A renormalized lower bound for a spin-½ chain with XYY, YYX and Z terms

Each site n ∈ ℤ has a spin ½, with Pauli matrices Xₙ, Yₙ, Zₙ, and

H = Σₙ [−XₙYₙ₊₁Yₙ₊₂ − YₙYₙ₊₁Xₙ₊₂ + 0.25 Zₙ].

Bound the ground-state energy per site, e, by consistent marginals that a matrix-product tensor compresses.

Bounds are rounded outwards (lower ones down, upper ones up). Gaps come from the printed numbers.

Take the matrix-product state with A(↑) = [[4, 5], [−5, 4]] and A(↓) = [[8, −2], [2, −2]]. On the entries 11, 12, 22 of a symmetric M, its transfer map M → ΣAMAᵀ is [[80, 8, 29], [−4, −29, 24], [29, −48, 20]], with leading eigenvalue 91.31. Contracting with the left and right fixed points [[0.726, −0.031], [−0.031, 0.274]] and [[0.726, 0.031], [0.031, 0.274]] (shown rounded) gives ⟨XₙYₙ₊₁Yₙ₊₂⟩ = 0.45853, ⟨YₙYₙ₊₁Xₙ₊₂⟩ = 0.45853 and ⟨Zₙ⟩ = −0.24391, so e ≤ −0.978. Bond dimension χ = 48 gives e ≤ −1.054. The best product state found has −0.783, which puts the correlation energy at about 0.271. Gaps to −1.054, in brackets below, are fractions of that.

Minimizing the energy over density matrices of a window whose left and right marginals agree gives e ≥ −2.016 on 3 sites (355%), −1.426 on 4 (137%), −1.182 on 5 (47%), −1.182 on 6 (47%) and −1.116 on 7 (23%), the last in 2 s.

Beyond six sites, keep only ω = (1⊗W⊗1)ρ(1⊗W⊗1)ᵀ, of side 4χ², where W sends the inner spins to the product of their matrices: ↑↑ → [[−9, 40], [−40, −9]], ↑↓ → [[42, −18], [−32, 2]], ↓↑ → [[42, 32], [18, 2]], ↓↓ → [[60, −12], [12, 0]], and so on. If R and L multiply in one more spin's matrix on the right and on the left, the next length's ω′ ⪰ 0 has tr_right ω′ = (1⊗R)ω(1⊗R)ᵀ and tr_left ω′ = (L⊗1)ω(L⊗1)ᵀ. The true state meets all these conditions whatever the tensor, so each entry below is a lower bound on e. A column ends when it stalls, closes the gap or grows costly.

sites | side of ρ | the tensor above | a χ = 3 tensor with energy −1.027 | a χ = 4 tensor with energy −1.030
8 | 256 | −1.167 (42%), 0.3 s | −1.158 (38%), 0.7 s | −1.105 (19%), 4 s
12 | 4096 | −1.166 (41%), 0.5 s | −1.158 (38%), 2 s | −1.102 (18%), 16 s
16 | 65536 | not run | not run | −1.102 (18%), 31 s

Compression leaves a gap of 0.048 at best in this table, 1.3 times smaller than the 0.062 of seven full sites. A random χ = 2 tensor gives −1.159 (39%) on 12 sites, which beats the tensor above there. Altogether −1.102 ≤ e ≤ −1.054. The lower bound comes from the table's entry for 16 sites and χ = 4, and the upper from the state with χ = 48, by separate certificates that are not printed.

uncertified mean | optimum on 16 sites, χ = 4 | a trial state of large χ
XₙYₙ₊₁Yₙ₊₂ | 0.5392 | 0.4826
YₙYₙ₊₁Xₙ₊₂ | 0.5392 | 0.4826
Zₙ | −0.0935 | −0.3579